A sum of squares for an Anderson impurity model on the complete bipartite graph of 2 + 3 sites

The operator cᵢσ removes an electron of spin σ, with nᵢσ = c†ᵢσcᵢσ and nᵢ = nᵢ↑ + nᵢ↓. Summing over both spins, over all sites and over the bonds 1–3, 1–4, 1–5, 2–3, 2–4, 2–5, H = −Σ t(c†ᵢσcⱼσ + h.c.) + Σ U nᵢ↑nᵢ↓ + Σ ε nᵢ. There are N particles. Enclose the lowest eigenvalue E₀ for
  (a) t = 2 on 1–4, 2–4 and 3 elsewhere; U = 8 on site 1 and 0 elsewhere; ε = −3 on site 1 and 0 elsewhere; N = 5
  (b) t = 1; U = 2 on site 1 and 0 elsewhere; ε = −3 on site 1 and 0 elsewhere; N = 5

Bounds are rounded outwards (lower ones down, upper ones up). Unless stated otherwise, percentages come from the rounded numbers as printed.

(a) The aim is to write the energy as a constant plus squares A†A, whose means cannot be negative. H is unchanged by complex conjugation, ↑ ↔ ↓ and the site permutation (3 5). Average the ground state over the group that these generate, and write ≃ between operators that then have equal means. Then H ≃ −6n₁↑ − 24c†₁↑c₃↑ − 8c†₁↑c₄↑ − 24c†₂↑c₃↑ − 8c†₂↑c₄↑ + 8n₁↑n₁↓. Take
  A₁ = 3c₁↑ + 3c₂↑ − 3c₃↑ − 2c₄↑ − 3c₅↑
    A₁†A₁ = 9n₁↑ + 9n₂↑ + 9n₃↑ + 4n₄↑ + 9n₅↑ + (9c†₁↑c₂↑ − 9c†₁↑c₃↑ − 6c†₁↑c₄↑ − 9c†₁↑c₅↑ − 9c†₂↑c₃↑ − 6c†₂↑c₄↑ − 9c†₂↑c₅↑ + 6c†₃↑c₄↑ + 9c†₃↑c₅↑ + 6c†₄↑c₅↑ + h.c.) ≃ 9n₁↑ + 9n₂↑ + 18n₃↑ + 4n₄↑ + 18c†₁↑c₂↑ − 36c†₁↑c₃↑ − 12c†₁↑c₄↑ − 36c†₂↑c₃↑ − 12c†₂↑c₄↑ + 24c†₃↑c₄↑ + 18c†₃↑c₅↑
  A₂ = c†₁↑ − n₁↓c†₁↑
    A₂†A₂ = 1 − n₁↑ − n₁↓ + n₁↑n₁↓ ≃ 1 − 2n₁↑ + n₁↑n₁↓
  A₃ = 3c†₁↑ + 3c†₂↑ + 3c†₃↑ + 2c†₄↑ + 3c†₅↑
    A₃†A₃ = 40 − 9n₁↑ − 9n₂↑ − 9n₃↑ − 4n₄↑ − 9n₅↑ − (9c†₁↑c₂↑ + 9c†₁↑c₃↑ + 6c†₁↑c₄↑ + 9c†₁↑c₅↑ + 9c†₂↑c₃↑ + 6c†₂↑c₄↑ + 9c†₂↑c₅↑ + 6c†₃↑c₄↑ + 9c†₃↑c₅↑ + 6c†₄↑c₅↑ + h.c.) ≃ 40 − 9n₁↑ − 9n₂↑ − 18n₃↑ − 4n₄↑ − 18c†₁↑c₂↑ − 36c†₁↑c₃↑ − 12c†₁↑c₄↑ − 36c†₂↑c₃↑ − 12c†₂↑c₄↑ − 24c†₃↑c₄↑ − 18c†₃↑c₅↑
  A₄ = n₁↑n₁↓
    A₄² = n₁↑n₁↓
Let W = A₁†A₁ + 9A₂†A₂ + A₃†A₃ + 15A₄², and compare it with the energy term by term:
operator | coefficient in W | in 3H
c†₁↑c₃↑ | −36 − 36 = −72 | −72
c†₁↑c₄↑ | −12 − 12 = −24 | −24
c†₂↑c₃↑ | −36 − 36 = −72 | −72
c†₂↑c₄↑ | −12 − 12 = −24 | −24
n₁↑n₁↓ | 9 + 15 = 24 | 24
n₁↑ | 9 + 9·(−2) − 9 = −18 | −18
c†₁↑c₂↑ | 18 − 18 = 0 | 0
n₂↑ | 9 − 9 = 0 | 0
n₃↑ | 18 − 18 = 0 | 0
c†₃↑c₄↑ | 24 − 24 = 0 | 0
c†₃↑c₅↑ | 18 − 18 = 0 | 0
n₄↑ | 4 − 4 = 0 | 0
1 | 9 + 40 = 49 | 0
So 3H ≃ W − 49. As ⟨W⟩ ≥ 0, E₀ ≥ −49/3 ≥ −16.3334.

For an upper bound, take the product (unnormalized; a ket lists its sites' occupations 0, ↑, ↓ or 2, and its own creation operators stand in the order of those sites, ↑ before ↓):
  3|20⟩ + 5|↑↓⟩ − 5|↓↑⟩ + 4|02⟩ on sites 1 and 3, with ⟨c†₁↑c₃↑⟩ = ⟨c†₁↓c₃↓⟩ = 7/15, ⟨n₁↑n₁↓⟩ = 3/25, ⟨n₁↑⟩ = ⟨n₁↓⟩ = 34/75
  6|2↑0⟩ − 4|20↑⟩ − 3|↑20⟩ − 5|↑↑↓⟩ − 2|↑↓↑⟩ + 3|↑02⟩ + 7|↓↑↑⟩ − 4|02↑⟩ + 6|0↑2⟩ on sites 2, 4 and 5, with ⟨c†₂↑c₄↑⟩ = ⟨c†₂↓c₄↓⟩ = 27/100, ⟨c†₂↑c₅↑⟩ = ⟨c†₂↓c₅↓⟩ = 21/50
The blocks are created one after another. Between two of them, hopping has mean 0, and densities are independent. This gives −12·(7/15) − 8·(27/100) − 12·(21/50) = −64/5 from the hopping, 8·(3/25) = 24/25 from the interaction and −6·(34/75) = −68/25 from the site terms. So ⟨H⟩ = −14.56.

Hence −16.3334 ≤ E₀ ≤ −14.56, a gap of 14% of the energy that the trial state gains by hopping (12.8). Numerically (uncertified) E₀ ≈ −15.0862, so the lower bound has 70% of the slack. Of the unrounded lower bound's slack in the ground state, in shares rounded to add up, the squares in turn hold 11%, 34%, 16%, 39%.

(b) H is unchanged by complex conjugation, ↑ ↔ ↓ and the site permutations (3 4 5) and (3 4). Average the ground state over the group that these generate, and write ≃ between operators that then have equal means. Then H ≃ −6n₁↑ − 12c†₁↑c₃↑ − 12c†₂↑c₃↑ + 2n₁↑n₁↓. Take
  A₁ = 3c₁↑ + 7c₂↑ − 5c₃↑ − 5c₄↑ − 5c₅↑ + n₁↓c₁↑
    A₁†A₁ = 9n₁↑ + 49n₂↑ + 25n₃↑ + 25n₄↑ + 25n₅↑ + 7n₁↑n₁↓ + (21c†₁↑c₂↑ − 15c†₁↑c₃↑ − 15c†₁↑c₄↑ − 15c†₁↑c₅↑ − 35c†₂↑c₃↑ − 35c†₂↑c₄↑ − 35c†₂↑c₅↑ + 25c†₃↑c₄↑ + 25c†₃↑c₅↑ + 25c†₄↑c₅↑ + 7n₁↓c†₁↑c₂↑ − 5n₁↓c†₁↑c₃↑ − 5n₁↓c†₁↑c₄↑ − 5n₁↓c†₁↑c₅↑ + h.c.) ≃ 9n₁↑ + 49n₂↑ + 75n₃↑ + 42c†₁↑c₂↑ − 90c†₁↑c₃↑ − 210c†₂↑c₃↑ + 150c†₃↑c₄↑ + 7n₁↑n₁↓ + 14n₁↑c†₁↓c₂↓ − 30n₁↑c†₁↓c₃↓
  A₂ = 9c†₁↑ + 5c†₂↑ + 5c†₃↑ + 5c†₄↑ + 5c†₅↑ − n₁↓c†₁↑
    A₂†A₂ = 181 − 81n₁↑ − 17n₁↓ − 25n₂↑ − 25n₃↑ − 25n₄↑ − 25n₅↑ + 17n₁↑n₁↓ − (45c†₁↑c₂↑ + 45c†₁↑c₃↑ + 45c†₁↑c₄↑ + 45c†₁↑c₅↑ + 25c†₂↑c₃↑ + 25c†₂↑c₄↑ + 25c†₂↑c₅↑ + 25c†₃↑c₄↑ + 25c†₃↑c₅↑ + 25c†₄↑c₅↑ − 5n₁↓c†₁↑c₂↑ − 5n₁↓c†₁↑c₃↑ − 5n₁↓c†₁↑c₄↑ − 5n₁↓c†₁↑c₅↑ + h.c.) ≃ 181 − 98n₁↑ − 25n₂↑ − 75n₃↑ − 90c†₁↑c₂↑ − 270c†₁↑c₃↑ − 150c†₂↑c₃↑ − 150c†₃↑c₄↑ + 17n₁↑n₁↓ + 10n₁↑c†₁↓c₂↓ + 30n₁↑c†₁↓c₃↓
  A₃ = 2c†₁↑ − c†₂↑ − n₁↓c†₁↑
    A₃†A₃ = 5 − 4n₁↑ − 3n₁↓ − n₂↑ + 3n₁↑n₁↓ + (2c†₁↑c₂↑ − n₁↓c†₁↑c₂↑ + h.c.) ≃ 5 − 7n₁↑ − n₂↑ + 4c†₁↑c₂↑ + 3n₁↑n₁↓ − 2n₁↑c†₁↓c₂↓
Let W = A₁†A₁ + A₂†A₂ + 12A₃†A₃:
operator | in W | in 30H
c†₁↑c₃↑ | −90 − 270 = −360 | −360
c†₂↑c₃↑ | −210 − 150 = −360 | −360
n₁↑n₁↓ | 7 + 17 + 12·3 = 60 | 60
n₁↑ | 9 − 98 + 12·(−7) = −173 | −180
c†₁↑c₂↑ | 42 − 90 + 12·4 = 0 | 0
n₂↑ | 49 − 25 + 12·(−1) = 12 | 0
n₁↑c†₁↓c₂↓ | 14 + 10 + 12·(−2) = 0 | 0
n₃↑ | 75 − 75 = 0 | 0
c†₃↑c₄↑ | 150 − 150 = 0 | 0
n₁↑c†₁↓c₃↓ | −30 + 30 = 0 | 0
1 | 181 + 12·5 = 241 | 0
So 30H ≃ W − 241 − 7n₁↑ − 12n₂↑. As ⟨W⟩ ≥ 0 and products of n's have means in [0, 1] and the other terms in [−½, ½], E₀ ≥ (−241 − 7 − 12)/30 = −26/3 ≥ −8.6667.

For an upper bound, take the product:
  5|20⟩ + 3|↑↓⟩ − 3|↓↑⟩ + |02⟩ on sites 1 and 3, with ⟨c†₁↑c₃↑⟩ = ⟨c†₁↓c₃↓⟩ = 9/22, ⟨n₁↑n₁↓⟩ = 25/44, ⟨n₁↑⟩ = ⟨n₁↓⟩ = 17/22
  3|2↑0⟩ − 3|20↑⟩ − 2|↑20⟩ − 2|↑↑↓⟩ − 2|↑↓↑⟩ + 2|↑02⟩ + 4|↓↑↑⟩ − 3|02↑⟩ + 3|0↑2⟩ on sites 2, 4 and 5, with ⟨c†₂↑c₄↑⟩ = ⟨c†₂↓c₄↓⟩ = ⟨c†₂↑c₅↑⟩ = ⟨c†₂↓c₅↓⟩ = 6/17
This gives −4·(9/22) − 8·(6/17) = −834/187 from the hopping, 2·(25/44) = 25/22 from the interaction and −6·(17/22) = −51/11 from the site terms. So ⟨H⟩ = −2977/374 ≤ −7.9598.

Hence −8.6667 ≤ E₀ ≤ −7.9598, a gap of 16% of the energy that the trial state gains by hopping (4.460). Numerically E₀ ≈ −8.4729, so the upper bound has 73% of the slack. The squares hold 5%, 5%, 6%, and the leftover terms 84%.